Stability against breakup of charges (+2, +2, −1, −2) of masses (5, 1, 1, 1) in a plane

Four point charges move in a continuous plane, with H = Σ pᵢ²/2mᵢ + Σᵢ<ⱼ qᵢqⱼ/rᵢⱼ and ħ = 1. Particles 1 to 4 have charges +2, +2, −1, −2 and masses 5, 1, 1, 1. E is the bottom of the spectrum, at zero total momentum. Labels such as 13 name groups of particles. Is there a bound state, and by how much?

All bounds are rounded outwards (lower ones down, upper ones up), with T and the required −V rounded up. Percentages come from the printed numbers and, except the first trial function's, are rounded down.

By the HVZ theorem the continuum starts at the lowest breakup into two fragments. A trial energy proves binding only against lower bounds on those. A fragment with no attraction counts as 0, and a pair with attraction −g/r and ν = 1/mᵢ + 1/mⱼ has −2g²/ν. Triples are bounded below by a verified local energy (Barta) or by their pairs. Upper bounds come from Gaussians or from their own breakups. Rounded outwards:
13: g = 2, ν = 1.2, energy [−6.667, −6.666]
14: g = 4, ν = 1.2, energy [−26.667, −26.666]
23: g = 2, ν = 2, energy −4
24: g = 4, ν = 2, energy −16
123: [−6.680, −6.666], not shown to be below its pair 13
124: [−27.012, −26.851], at least 0.68% below its pair 14
134: [−26.752, −26.666], not shown to be below its pair 14
234: [−16.062, −16.000], not shown to be below its pair 24

The breakups are:
fragments | their charges | energy
14 + 23 | 0, +1 | [−30.667, −30.666]
124 + 3 | +2, −1 | [−27.012, −26.851]
134 + 2 | −1, +2 | [−26.752, −26.666]
13 + 24 | +1, 0 | [−22.667, −22.666]
234 + 1 | −1, +2 | [−16.062, −16.000]
123 + 4 | +3, −2 | [−6.680, −6.666]
12 + 34 | +4, −3 | 0
The lowest is 14 + 23.

A first trial function is exp(−Σ aᵢⱼrᵢⱼ²), with a₁₃ = 0.029, a₁₄ = 17, a₂₃ = 1.6, a₂₄ = 0.042 and the rest zero. Its kinetic energy is Σaν ≈ (0.029 × 1.2 + 17 × 1.2 + 1.6 × 2 + 0.042 × 2) ≈ 23.7. Each ⟨1/r⟩ is √(2π/Ω), where Ω is the pair's resistance in a network of conductances aᵢⱼ: Ω₁₂ = 14.21, Ω₁₃ = 14.32, Ω₁₄ = 0.05876, Ω₂₃ = 0.6184, Ω₂₄ = 14.20, Ω₃₄ = 14.31. The potential energy is 4 × 0.6650 − 2 × 0.6624 − 4 × 10.34 − 2 × 3.188 − 4 × 0.6652 + 2 × 0.6626 ≈ −47.7. The total, about −24.0, is 22% short of −30.667.

Sums of such Gaussians, with every aᵢⱼ locally optimized as a random search adds terms, under a growing cap on their widths, give in ball arithmetic the upper bounds U. Margins are relative, and rounded down.
Gaussians | U | margin below −30.667 | seconds
1 | −24.0 | −21.8% | 0.06
3 | −29.4 | −4.14% | 0.2
8 | −30.5 | −0.545% | 0.6
20 | −31.113 | 1.45% | 1.3
60 | −31.418 | 2.44% | 2.7
200 | −31.449 | 2.54% | 9.8

U first passes −30.667 with 20 Gaussians. The system is bound, by at least 0.782. A separate splitting of H into triples gives E ≥ −34.33, so the binding energy is at most 3.67.

In the last trial state (⟨1/r⟩ is rounded so as to raise the energy, and ⟨r⟩ is uncertified):
pairs | qᵢqⱼ | ⟨1/r⟩ | ⟨r⟩ | ⟨r⟩ of the pair alone
12 | +4 | 2.7890 | 0.580 | –
13 | −2 | 3.5102 | 0.577 | 0.300
14 | −4 | 12.393 | 0.168 | 0.150
23 | −2 | 3.9924 | 0.482 | 0.500
24 | −4 | 3.8084 | 0.562 | 0.250
34 | +2 | 2.8789 | 0.601 | –
Its potential energy is thus V ≤ −62.897, and its kinetic energy is found to be T ≤ 21.166/m₁ + 3.5512/m₂ + 2.8336/m₃ + 20.832/m₄. For other masses the same state, best dilated, gives E ≤ −V²/(4T). That proves binding if it's below each breakup whose fragments don't have opposite charges, since a 1/r tail binds any that do. For example:
change | T | E ≤ | those breakups ≥ | verdict
m₁ × 0.8 | 32.509 | −30.42 | −29.60 (14 + 23) | bound
m₁ × 1.25 | 30.604 | −32.31 | −31.59 (14 + 23) | bound
m₂ × 0.8 | 32.338 | −30.58 | −30.23 (14 + 23) | bound
m₂ × 1.25 | 30.740 | −32.17 | −31.12 (14 + 23) | bound
m₃ × 0.8 | 32.159 | −30.75 | −30.23 (14 + 23) | bound
m₃ × 1.25 | 30.884 | −32.02 | −31.12 (14 + 23) | bound
m₄ × 0.8 | 36.658 | −26.97 | −26.07 (14 + 23) | bound
m₄ × 1.25 | 27.284 | −36.24 | −36.00 (14 + 23) | bound
At the original masses it's enough that −V ≥ 62.113 > √(4 × 31.450 × 30.667). The repulsions add up to at most 16.92 and can only raise thresholds, so they could all be 4.6% stronger.